Is there a gap in a qubit chain with the move 001 ↔ 010?

Each site of an infinite chain has the states |0⟩, |1⟩, and H = Σhᵢ, where hᵢ acts on 3 consecutive sites as P₁ + 2P₂, with orthogonal projectors on
P₁: |001⟩ − 2|010⟩
P₂: the span of |100⟩, |101⟩, |111⟩
Bound Δ, the infimum of the positive spectrum over all finite defects and domain walls between zero-energy states.

All bounds are rounded outwards (lower ones down, upper ones up). The percentage width comes from the printed bounds, as does the percentage after “at least”, which is rounded down.

The moves conserve the count N(1). Up to period 3, the repeating pattern on which no term acts is 0.

Upper bounds. H maps a finite defect in such patterns only to other shapes and positions of it, and any positive level among these is at least Δ (z is the Bloch phase per step, tried at ±1). A search of hundreds of defects for low levels gave these examples:
- …000 1 000… only hops, in steps of 1. On it 5H = 15 − 2z − 2z⁻¹. At z = 1 this is 11/5.
- …000 11 000… reaches more than 1000 shapes. Keeping 3, 10, 40, 200, 1000 of them, always adding the narrowest neighbour (widths up to 4, 11, 41, 201, 1001), and minimizing ⟨H²⟩/⟨H⟩, which ignores zero modes, gives Δ ≤ 2.15419, 2.15392, 2.15392, 2.15392, 2.15392, the last at z = 1.

On 4 sites, h₁+h₂ splits the strings on which it acts into connected classes:
0001 0010 0100: [[1,−2,0], [−2,5,−2], [0,−2,14]]/5, characteristic polynomial 25x³ − 100x² + 81x − 2, eigenvalues 0.0255, 1.09, 2.89
0011 0101: [[1,−2], [−2,14]]/5, characteristic polynomial 5x² − 15x + 2, eigenvalues (15 − √185)/10, (15 + √185)/10
0111 (and 5 more with this spectrum): 2
1001 1010: [[11,−2], [−2,14]]/5, eigenvalues 2, 3
1111: 4

On 5 sites, h₁+h₂+h₃ has these classes:
00001 00010 00100 01000: [[1,−2,0,0], [−2,5,−2,0], [0,−2,15,−2], [0,0,−2,14]]/5, characteristic polynomial 25x⁴ − 175x³ + 377x² − 241x + 6, eigenvalues 0.0259, 1.09, 2.53, 3.36
00011 00101 00110 01001 01010: [[1,−2,0,0,0], [−2,15,0,−2,0], [0,0,1,0,−2], [0,−2,0,15,−2], [0,0,−2,−2,18]]/5, characteristic polynomial 625x⁵ − 6250x⁴ + 21150x³ − 26100x² + 6409x − 442, eigenvalues 0.143, 0.153, 2.55, 3.28, …
00111 01011 (and 1 more with this spectrum): [[11,−2], [−2,14]]/5, eigenvalues 2, 3
01100 (and 6 more with this spectrum): 2
01111 (and 4 more with this spectrum): 4
10001 10010 10100: [[11,−2,0], [−2,15,−2], [0,−2,24]]/5, characteristic polynomial 25x³ − 250x² + 781x − 764, eigenvalues 2.03, 3.09, 4.89
10011 10101: [[11,−2], [−2,24]]/5, characteristic polynomial 5x² − 35x + 52, eigenvalues (35 − √185)/10, (35 + √185)/10
11111: 6

A short certificate, checked exactly, is M = 0.8{h₁,h₂} + 0.15{h₂,h₃} + 0.05{h₃,h₄} + 0.8{h₁,h₃} + 0.2{h₂,h₄} + {h₁,h₄} + ΣᵢΣ_P aᵢ(P) g(P) Pᵢ ≥ 0, where h = Σg(P) P:
projector | g | a₁, a₂, a₃, a₄ | g − Σa
P₁ | 1 | −2.5, 0.9, 0.45, 0.19 | 1.96
P₂ | 2 | 0.01, 0.01, 0.01, 0.01 | 1.96
The anticommutators have total weight 1 at each distance up to 3, as in H², and farther terms commute and have products ≥ 0. So the translates of M add up to at most H² − 1.96H, and Δ ≥ 1.96.

Lower bounds. Let εₘ be the least nonzero level of m consecutive terms with open ends. Terms more than 2 apart commute, so their products are ≥ 0, and ‖h‖ ≤ 2. Squaring the block and adding its translates, as Knabe did, then gives Δ ≥ (mεₘ − 2² × 2)/(m − 2), which no length below makes positive. More flexibly, a semidefinite program makes Σᵢⱼhᵢhⱼ/(m − |i − j|) − γΣhᵢ/m + Y⊗1 − 1⊗Y ≥ 0 on the block, where Y acts on the excited states of m − 1 terms, within each class of strings that they connect. Over all translates Y cancels and only distant products are missing, so H² ≥ γH and Δ ≥ γ.
m | largest matrix | εₘ ≥ | in the class of | unknowns in Y | γ | seconds
3 | 5 | 0.0259 | 00001 | 19 | 0.641 | 0.1
4 | 9 | 0.0259 | 000001 | 53 | 2.1496 | 0.2
5 | 14 | 0.0259 | 0000001 | 144 | 2.15381 | 0.3
6 | 28 | 0.0259 | 00000001 | – | not run | 0.08
7 | 48 | 0.0259 | 000000001 | – | not run | 0.1
8 | 90 | 0.0259 | 0000000001 | – | not run | 0.3
9 | 165 | 0.0259 | 00000000001 | – | not run | 0.4

What mattered at m = 5. Each version of that inequality is limited by a worst block state (uncertified), whose products at distance 0, 1, … add up to about the best γ, in units of its energy. With Y = 0 it has ≈0, ≈0, 1, 64, 35% of its energy on successive terms, whereas Y forces equal shares.
version | % of its energy in the leading parts of h | products by distance | γ
Y = 0 | P₁: 74, P₂: 26 | 1.255, −1.615, 0.109, ≈0, ≈0 | none
no products beyond distance 2 | P₂: 92, P₁: 8 | 1.923, −0.029, −0.003 | 1.89
full | P₂: 94, P₁: 6 | 1.941, −0.037, 0.028, 0.220, 0.002 | 2.15381

So 2.15381 ≤ Δ ≤ 2.15392, a width of 0.0051% of the upper bound. The level ε₉ ≤ 0.0260, with ≈0, ≈0, ≈0, ≈0, ≈0, ≈0, 1, 65, 34% of its energy on successive terms, lies at least 98% below Δ: the ends put it inside the bulk gap.